Ground-state bootstrap of coupled anharmonic modes

On the whole of ℝ², with ħ = 1, H = 0.5p_x² + p_y² + V and
  V = x² + 0.25x⁴ + 0.5y² + 0.5y⁴ + 0.5x²y² − 0.25xy².
Bound the ground energy E₀ on both sides.

Bounds, including derived ones, are rounded outwards (lower ones down, upper ones up). Widths and growth factors come from the printed numbers, and keep two significant digits.

The ground state is invariant under y → −y. The partial derivatives of V are
  V_x = x³ + xy² − 0.25y² + 2x
  V_y = x²y + 2y³ − 0.5xy + y
Stationarity, ⟨[H, O]⟩ = 0, gives
  O = xp_x: ⟨p_x²⟩ = ⟨x⁴⟩ + ⟨x²y²⟩ − 0.25⟨xy²⟩ + 2⟨x²⟩
  O = yp_y: ⟨p_y²⟩ = 0.5⟨x²y²⟩ + ⟨y⁴⟩ − 0.25⟨xy²⟩ + 0.5⟨y²⟩
  O = p_x: ⟨x³⟩ + ⟨xy²⟩ − 0.25⟨y²⟩ + 2⟨x⟩ = 0
So E₀ = ⟨ε⟩, with ε = 0.75x⁴ + 1.5x²y² + 1.5y⁴ − 0.625xy² + 2x² + y².

Every state has ⟨O†O⟩ ≥ 0, and the ground state also has ⟨O†[H, O]⟩ ≥ 0, as O cannot lower its energy. For O = ∂_x + W, with a polynomial W, these are ⟨P⟩ ≥ 0 and ⟨N⟩ ≥ 0, where
  P = xV_x + W² − W_x, N = ½V_xx − 2WV_x + 0.5W_x² + W_y², and likewise in the other variables, with their own ⟨p²⟩ from above as the first term of P.

From below:
  O = ∂_x + 1.7x − 0.1y²: P₁ = x⁴ + x²y² + 0.01y⁴ − 0.59xy² + 4.89x² − 1.7
  O = ∂_y + 1.1y: P₂ = 0.5x²y² + y⁴ − 0.25xy² + 1.71y² − 1.1
  ε − 0.5P₁ − P₂ = 0.25x⁴ + 0.5x²y² + 0.495y⁴ − 0.08xy² − 0.445x² − 0.71y² + 1.95
This equals 1.645 + Σ vᵀGv, where the positive pivots of G's Gaussian elimination show that it is a sum of squares:
  v = (y², x², 1), G = [0.495, 0.217, −0.368; 0.217, 0.25, −0.2225; −0.368, −0.2225, 0.305], pivots ≈ 0.50, 0.15, 0.0073
  v = (xy, y), G = [0.066, −0.04; −0.04, 0.026], pivots ≈ 0.066, 0.0018
Hence E₀ ≥ 1.645.

From above:
  O = ∂_x + 1.9x: N₃ = −3.8x⁴ − 3.8x²y² + 0.95xy² − 6.1x² + 0.5y² + 2.805
  O = ∂_y + 1.6y: N₄ = −3.2x²y² − 6.4y⁴ + 1.6xy² + 0.5x² − 0.2y² − 0.25x + 3.06
  −ε − 0.27N₃ − 0.34N₄ + 0.01V_x = 0.276x⁴ + 0.614x²y² + 0.676y⁴ + 0.01x³ − 0.1655xy² − 0.523x² − 1.0695y² + 0.105x − 1.79775
This equals −2.24 + vᵀGv:
  v = (y², x², x, 1), G = [0.676, 0.307, −0.08275, −0.53475; 0.307, 0.276, 0.005, −0.28; −0.08275, 0.005, 0.037, 0.0525; −0.53475, −0.28, 0.0525, 0.44225], pivots ≈ 0.68, 0.14, 0.014, 0.0090
Hence E₀ ≤ 2.24.

Give weight 1 to x and y and weight 2 to each momentum. Both conditions, for all O up to a total weight, and stationarity, for products of two such O, form a semidefinite program in the moments. Its least and greatest ⟨H⟩ bound E₀, and its duals are checked exactly. The width between the bounds is relative to the zero-point energy, E₀ − min V ≈ 1.89.

constraints | free moments | lower | upper | width | seconds
⟨V⟩ with position moments only | 8 | −0.0001 | none | — | 0.02
weight 2, without ⟨O†[H, O]⟩ ≥ 0 | 7 | 1.68 | none | — | 0.03
weight 2 (8 operators) | 10 | 1.68 | 2.22 | 0.29 | 0.04
weight 3 (16 operators) | 20 | 1.8891 | 1.907 | 0.0095 | 0.07
weight 4 (30 operators) | 30 | 1.8902296 | 1.890323 | 4.9×10⁻⁵ | 0.2
weight 5 (50 operators) | 48 | 1.89023317 | 1.89023329 | 6.3×10⁻⁸ | 0.7

Trial states give E₀ ≤ 1.8917 (Hartree product) and E₀ ≤ 1.89023319 (44 oscillator states a variable). The bootstrap's upper bound passes the first at weight 4.

With constraints left out at weight 4, each bound's distance from the opposite end of the best interval, [1.89023317, 1.89023319], grows by the factor in brackets:

restriction | lower | upper
no product of two momenta | 1.890200 (×9.2) | 1.89038 (×1.6)
⟨O†[H, O]⟩ ≥ 0 only to weight 3, stationarity kept | 1.8891 (×320) | 1.907 (×190)
⟨O†O⟩ only to weight 3 | 1.88957 (×180) | 1.8935 (×36)
no O of weight 4 acts on x | 1.89009 (×40) | 1.8947 (×50)
no O of weight 4 acts on y | 1.88927 (×270) | 1.906 (×180)

The same constraints bound other means. The further columns are uncertified.

mean of | certified at weight 4 | a loose optimum at weight 2, without ⟨O†[H, O]⟩ ≥ 0 | Hartree product state
x | [0.02905, 0.02909] | 0.035 | 0.030
x² | [0.28144, 0.28149] | 0.30 | 0.28
y² | [0.38558, 0.38575] | 0.47 | 0.39
x²y² | [0.10500, 0.10509] | 0.14 | 0.11
x⁴ | [0.22942, 0.22953] | 0.092 | 0.23
p_x² | [0.89361, 0.89368] | 0.83 | 0.90

The covariance of x² and y² is in [−0.00359, −0.00342], so they are anticorrelated. O = y + 0.05xy − 0.04x²y − 0.05y³ has zero mean, ⟨O[H, O]⟩ ≤ 0.8769 and ⟨O²⟩ ≥ 0.3396, so E₁ − E₀ ≤ 2.583 (diagonalization gives 1.779). The harmonic approximation min V + ½Σω, with min V ≈ 0 and ω ≈ 1.41, 1.41, gives 1.41, which is provably too low.